Order of two Bloch levels at H in a body-centred cubic lattice with space group I4₁32

A particle in the infinite continuum has H = −∇² + V, with

V = 5 C₁ + 6 C₂
C₁ = sin 2x cos y sin z + cyclic
C₂ = sin 2x sin 2y sin 2z

Lengths are in units of a/2π and energies of (2πħ/a)²/2m, for a cube of side a. Reciprocal vectors G = (h, j, l) have integer entries with h + j + l even, and |G|² = h² + j² + l².

At Bloch vector k = (1, 0, 0), sector A is even under (x, y, z) → (−x, −y + π, z), and odd under (−z + π/2, −y + π/2, −x + π/2). Sector B is even under (−x, −y + π, z) and (z + 3π/2, y + π/2, −x + π/2). Bound their lowest levels, E_A and E_B, and Δ = E_B − E_A. “+ cyclic” adds the two images, under x → y → z → x, of all the terms before it in its sum.

Bounds are rounded outwards (lower ones down, upper ones up), and each term in a sum's upper bound is rounded up. Percentages and bounds on Δ come from the printed numbers.

Term by term V ≥ −(5×3 + 6×1) = −21, and subdividing the cell proves V ≥ v = −9.17.

Sector A has symmetrized waves of kinetic energy 1, 3, 5, …, of which seven are needed.

function | kinetic energy t | mean square
f₁ = cos x − sin z | 1 | 1
f₂ = cos x sin y cos z − sin x cos y sin z | 3 | 1/4
f₃ = sin 2x cos y − sin y sin 2z | 5 | 1/2
f₄ = sin 2x sin 2y cos z − sin x sin 2y sin 2z | 9 | 1/4
f₅ = cos 2x sin y sin 2z + sin 2x cos y cos 2z | 9 | 1/4
f₆ = sin 3x cos y sin z + cos x sin y cos 3z | 11 | 1/4
f₇ = sin 3x sin 2y sin 2z + sin 2x sin 2y cos 3z | 17 | 1/4

C₁f₁ = −(1/2) f₂ − (1/2) f₃ + (1/2) f₄ + (1/2) f₅ + (1/2) f₆
C₂f₁ = −(1/2) f₄ + (1/2) f₇
Vf₁ = −2.5 f₂ − 2.5 f₃ − 0.5 f₄ + 2.5 f₅ + 2.5 f₆ + 3 f₇

So f₁ has energy θ = 1, and squared couplings (after normalization) w₂ = 2.5²/4 = 1.5625, w₃ = 2.5²/2 = 3.125, w₄ = 0.5²/4 = 0.0625, w₅ = 2.5²/4 = 1.5625, w₆ = 2.5²/4 = 1.5625 and w₇ = 3²/4 = 2.25. W = V − v is nonnegative with mean 9.17 in f₁, so Cauchy–Schwarz gives W ≥ |Wf₁⟩⟨Wf₁|/⟨f₁, Wf₁⟩ (Aronszajn). This rank-one term lifts the lowest level of −∇² + v from −8.17 to at least E, for any E between that and the next level, −6.17, at which Σ w/(t + v − E) ≤ 9.17²/(E + 8.17) − 9.17. At E = −6.22 the left side is 1.5625/0.05 + 3.125/2.05 + 1.625/6.05 + 1.5625/8.05 + 2.25/14.05 ≤ 31.250 + 1.525 + 0.269 + 0.195 + 0.161 = 33.400 and the right is at least 33.952, so E_A ≥ −6.22. V averages −0.75 in f₂, so f₁ + u f₂ has energy (1 − 1.25 u + 0.5625 u²)/(1 + 0.25 u²), and u = 1.2 gives E_A ≤ 0.23.

Sector B starts at t = 1, 3, 5, …, of which seven are needed.

function | t | mean square
g₁ = cos x + sin z | 1 | 1
g₂ = cos x sin y cos z + sin x cos y sin z | 3 | 1/4
g₃ = sin 2x cos y + sin y sin 2z | 5 | 1/2
g₄ = sin 2x sin 2y cos z + sin x sin 2y sin 2z | 9 | 1/4
g₅ = cos 2x sin y sin 2z − sin 2x cos y cos 2z | 9 | 1/4
g₆ = sin 3x cos y sin z − cos x sin y cos 3z | 11 | 1/4
g₇ = sin 3x sin 2y sin 2z − sin 2x sin 2y cos 3z | 17 | 1/4

C₁g₁ = (1/2) g₂ + (1/2) g₃ + (1/2) g₄ + (1/2) g₅ + (1/2) g₆
C₂g₁ = (1/2) g₄ + (1/2) g₇
Vg₁ = 2.5 g₂ + 2.5 g₃ + 5.5 g₄ + 2.5 g₅ + 2.5 g₆ + 3 g₇

Here θ = 1, and w₂ = 2.5²/4 = 1.5625, w₃ = 2.5²/2 = 3.125, w₄ = 5.5²/4 = 7.5625, w₅ = 2.5²/4 = 1.5625, w₆ = 2.5²/4 = 1.5625 and w₇ = 3²/4 = 2.25. Now W has mean 9.17, and E = −6.23 lies between −8.17 and −6.17. The sum is 1.5625/0.06 + 3.125/2.06 + 9.125/6.06 + 1.5625/8.06 + 2.25/14.06 ≤ 26.042 + 1.517 + 1.506 + 0.194 + 0.161 = 29.420, against 9.17²/1.94 − 9.17 ≥ 34.174, so E_B ≥ −6.23. V averages 0 in g₄, so g₁ + u g₄ has energy (1 + 2.75 u + 2.25 u²)/(1 + 0.25 u²), and u = −0.62 gives E_B ≤ 0.15.

So far −6.46 ≤ Δ ≤ 6.37, which leaves the order open. Now let P project on a sector's n functions of least kinetic energy, listed above or not. Ritz's upper bound ignores the rest. Schur's lower bound keeps the couplings to them, but lowers V to −9.17 among them. Aronszajn's lowers W = V + 9.17 ≥ 0 to WP(PWP)⁻¹PW, and also bounds the second level, which Temple's inequality needs.

sector | n | Ritz (upper) | Schur | Aronszajn | Temple | (upper − best lower)/splitting | time
A | 1 | 1.00 | −6.46 | −6.22 | no bound | 1.4×10⁴% | 3 ms
A | 5 | −0.18 | −2.42 | −2.01 | no bound | 3625% | 3 ms
A | 12 | −0.64 | −1.22 | −1.15 | −8.83 | 1010% | 5 ms
A | 30 | −0.912 | −0.955 | −0.952 | −1.620 | 79% | 6 ms
A | 74 | −0.9411 | −0.9429 | −0.9429 | −0.9934 | 3.6% | 15 ms
A | 165 | −0.942557 | −0.942572 | −0.942571 | −0.943326 | 0.028% | 53 ms
A | 299 | −0.94256966 | −0.94256972 | −0.94256976 | −0.94257454 | 0.00012% | 0.2 s
B | 1 | 1.00 | −6.53 | −6.23 | no bound | 1.4×10⁴% | 3 ms
B | 5 | 0.20 | −2.98 | −2.38 | no bound | 5110% | 3 ms
B | 12 | −0.66 | −1.11 | −1.04 | −2.44 | 753% | 4 ms
B | 30 | −0.855 | −0.908 | −0.904 | −1.215 | 97% | 7 ms
B | 74 | −0.8910 | −0.8924 | −0.8923 | −0.9083 | 2.6% | 16 ms
B | 165 | −0.892072 | −0.892086 | −0.892085 | −0.892388 | 0.026% | 50 ms
B | 299 | −0.89208377 | −0.89208383 | −0.89208387 | −0.89208542 | 0.00012% | 0.2 s

Hence 0.05048583 ≤ Δ ≤ 0.05048595, and A is lower. Among all the levels at this k (uncertified), E_A is shared by bands 1 to 3 and E_B is shared by bands 4 to 6.

First-order perturbation theory gives Δ = 0, missing the splitting. Second order gives 1 − 1.5625/2 − 3.125/4 − 1.625/8 − 1.5625/10 − 2.25/16 ≈ −1.0625 for A, which is provably too low, by about 238% of |Δ|. For B it gives 1 − 1.5625/2 − 3.125/4 − 9.125/8 − 1.5625/10 − 2.25/16 ≈ −2.0000, which is provably too low, by about 2195% of |Δ|.

Against E_B ≈ −0.892, at n = 12 the Ritz value, −0.664, is 0.228 too high and the Schur bound, −1.105, is 0.213 too low. The omitted part of the state has mean kinetic energy 17 and mean potential −2.4 (uncertified), where the bound assumes −9.17. Giving every omitted function the least of their kinetic energies, 13, makes the Schur bound −1.475, which multiplies its error by 2.7. Using the floor −21 instead makes the Schur bound −8.461, which multiplies its error by 36.